Proving the ground-state spin of an octahedral d⁷ complex as the hopping varies

The cluster has seven orbitals and 11 electrons, with model parameters in eV:
- ion A: orbitals xz, yz, xy, z² and x²−y² at ε = −12, with z² and x²−y² raised by 1; U = 3, J = 0.5
- ligand L: orbitals z² and x²−y² at ε = 0; no interaction
Each atom has Σ εᵢnᵢ + U Σ nᵢ↑nᵢ↓, plus Kanamori's (U − 5J/2)nᵢnⱼ − 2J Sᵢ·Sⱼ + J(c†ᵢ↑c†ᵢ↓cⱼ↓cⱼ↑ + h.c.) for each pair of its orbitals. The hopping −t Σσ (c†ᵢσ cⱼσ + h.c.) has t = 2.04 for A(z²)–L(z²) and A(x²−y²)–L(x²−y²). Ligand orbitals are named after the d orbitals whose symmetry they share.

Let H(λ) be this Hamiltonian with every hopping multiplied by λ. E(S) is the finite model's lowest energy with 11 electrons and total spin S. Which spin is lowest at each point of 0.2 ≤ λ ≤ 0.8?

Lower bounds are rounded down, intervals where the spin is proved are rounded inwards, and those that contain a crossing outwards. Percentages come from the printed intervals.

Values on a grid prove nothing in between, but each E is a minimum of functions linear in λ, and so is concave. It therefore lies above the chord through any two lower bounds, between their points, and below the straight line ⟨H(λ)⟩ of any one trial state, whose slope is that state's hopping energy per unit λ. The lower bounds below come from verified Cholesky factorizations (the numbers of multiplets are 112 for S = 1/2 and 35 for S = 3/2; 0.06 s in all), and the lines from the lowest state at each point, rounded upwards.

λ | E(1/2) ≥ | line above E(1/2) | E(3/2) ≥ | line above E(3/2)
0.2 | −42.9960 | −42.5113 − 2.4226λ | −43.6087 | −43.3958 − 1.0638λ
0.5 | −44.0026 | −41.9867 − 4.0316λ | −44.1189 | −42.9993 − 2.2389λ
0.57 | −44.2925 | −41.8729 − 4.2448λ | −44.2825 | −42.8959 − 2.4324λ
0.8 | −45.3319 | −41.5296 − 4.7527λ | −44.9010 | −42.5733 − 2.9094λ

The lines above E(3/2) from λ = 0.2 and 0.5 meet at λ ≈ 0.33742, at a height of −43.7547. The rival chord, under E(1/2), is at −43.4571 there and clears both ends too, so S = 3/2 on that whole interval. Between λ = 0.5 and 0.57, the chord under E(1/2) minus the line −42.9993 − 2.2389λ above E(3/2) goes from 0.11615 to −0.017027, which gives S = 3/2 from 0.5 up to 0.561. Between λ = 0.57 and 0.5, the chord under E(3/2) minus the line −41.8729 − 4.2448λ above E(1/2) goes from 0.009936 to −0.1236, which gives S = 1/2 from 0.57 down to 0.5648. The points were chosen one at a time, each near the middle of a long stretch that was still open. Using every interval's chords and the lines from its two ends, they decide this much:

point added | proved | share of the range left open
0.2 and 0.8 | S = 3/2 on (0.2, 0.416); S = 1/2 on (0.635, 0.8) | 37%
0.5 | S = 3/2 on (0.2, 0.552); S = 1/2 on (0.582, 0.8) | 5.0%
0.57 | S = 3/2 on (0.2, 0.564); S = 1/2 on (0.5648, 0.8) | 0.13%

The quartet and the doublet cross somewhere in 0.5640 ≤ λ ≤ 0.5648. At λ = 0.57 their lines' slopes are −2.4324 and −4.2448, so raising λ favours the doublet.